Extended Bose–Hubbard model on the hyperkagome lattice at filling 1/2

Each site of the infinite hyperkagome lattice (corner-sharing triangles in three dimensions) holds any number of bosons, n = b†b. A site has 4 neighbours.
H = −Σ_⟨ij⟩ K_ij + ½ Σ_⟨ij⟩ n_i n_j + Σ u_i, with K_ij = b_i†b_j + h.c. and u = (3/2)n(n − 1).
Bound e, the lowest energy per site at mean density ⟨n⟩ = 1/2.

Bounds and percentage ranges are rounded outwards (lower ends down, upper ends up). Gaps and other percentages come from the printed numbers.

Anderson's bound writes H as a sum of overlapping cluster Hamiltonians h, each at least its lowest level. A chemical potential handles the density: replacing u by v = u + 2n shifts e by 1. Each h conserves N = Σ n, so small N can be diagonalized (levels at or near the minimum are rounded down, to certified floors). For the tail of large N, h is bounded by a sum of one-site floors, since ±K_ij ≤ n_i + n_j, and n_i n_j ≥ 0.
A bond has h = −K₁₂ + ½n₁n₂ + ¼(v₁ + v₂). On |1, 1⟩, |2, 0⟩ (symmetrized) it is [3/2, −2; −2, 7/4]. For N = 0…3 the lowest levels are 0, −0.5001, −0.379, 0.364. For whole n the floor is 0.375n² − 0.875n ≥ 0.3n − 0.85 on each end, so h ≥ 0.3N − 1.7, which is at least −0.5 from N = 4 on. So e ≥ −1 + 2 × (−0.5001) ≥ −2.001.

For the star of bonds around a site, let h be 0.61u + 1.1n at the centre, plus the mean of 0.39u + 1.06n − 2K + n n_centre over its 4 neighbours. For N = 0…6 the lowest levels are 0, −0.401, −0.5595, −0.5599, −0.435, −0.201, 0.133, and none is below 0.562 from there to N = 12. For whole n the floor is 0.915n² − 1.815n ≥ 0.6n − 1.5 on the centre and 0.14625n² − 0.38125n ≥ 0.6n − 1.6275 on each of 4 tips, so h ≥ 0.6N − 8.01, which is at least −0.21 from N = 13 on. The stars add up to H with u replaced by u + 2.16n, so e ≥ −1.08 − 0.5599 ≥ −1.640.

Trial states bound e from above. The best Gutzwiller product of one-site states that was found has probabilities P(0), P(1), … ≈ 0.569, 0.366, 0.061, 0.004, <0.001, … with |⟨b⟩| = 0.70. From its unrounded amplitudes, on-site energy 0.2205, neighbours' interaction 0.25 and hopping −1.936 give e ≤ −1.465. Products of clusters of 2 sites, holding 1/4 of the bonds, give −1.476. Those of 3 sites, holding 1/2 of the bonds, give −1.492.

In the table, a cluster's bonds first have equal weights within a class, each with its share of its ends. Then each u, n, K_ij and n_i n_j gets its own weight. The chemical potential is optimized for every entry. Sectors up to the listed N are certified one by one, on symmetric states, which hold the lowest level by Perron–Frobenius. A double star is a bond and every bond that touches it. A star's rim is the bonds among its tips. 'With all neighbours' adds every adjacent site, and all bonds among them. An asterisk means that the tail's floor is reached, so a higher N could do better. Gaps from the reweighted bounds to −1.492 are relative to T = 1.93, the size of the hopping energy in the cluster product.
clusters | sites | N ≤ | states in the largest sector | e ≥ (equal) | e ≥ (reweighted) | gap | seconds
bonds | 2 | 24 | 13 | −2.001 | −2.001 | 26% | 0.07
triangles | 3 | 7 | 8 | −1.734 | −1.734 | 13% | 0.03
stars | 5 | 12 | 155 | −1.643 | −1.640 | 7.7% | 0.3
stars with their rims | 5 | 12 | 302 | −1.655 | −1.639 | 7.6% | 0.4
double stars | 7 | 21 | 46627 | −1.612 | −1.603 | 5.8% | 16
bonds with all neighbours | 7 | 21 | 46627 | −1.628 | −1.603 | 5.8% | 20
triangles with all neighbours | 9 | 17 | 38114 | −1.620* | −1.594* | 5.3% | 12

For the triangles with all neighbours, leaving the weights of n, of u or of the bonds unoptimized gives −1.594, −1.600 or −1.617. With all weights free, also making equivalent sites agree on every P(n) up to n = 4 gives −1.593. Thus −1.593 ≤ e ≤ −1.492, and the Gutzwiller bound is too high by 1.3% to 6.7% of T.

With the hopping scaled by s, using reweighted stars with their rims:
s | e ≥ | Gutzwiller e ≤ | its largest |⟨b⟩|
1/4 | −0.205 | −0.082 | 0.63
1/2 | −0.667 | −0.517 | 0.68
3/4 | −1.150 | −0.985 | 0.69
5/4 | −2.133 | −1.952 | 0.70
3/2 | −2.628 | −2.442 | 0.70
2 | −3.622 | −3.428 | 0.70
As e is concave in s, the true hopping energy at s = 1 is at least (−3.622 + 1.492)/1 = −2.13 and at most (−1.492 + 0.205)/0.75 = −1.716.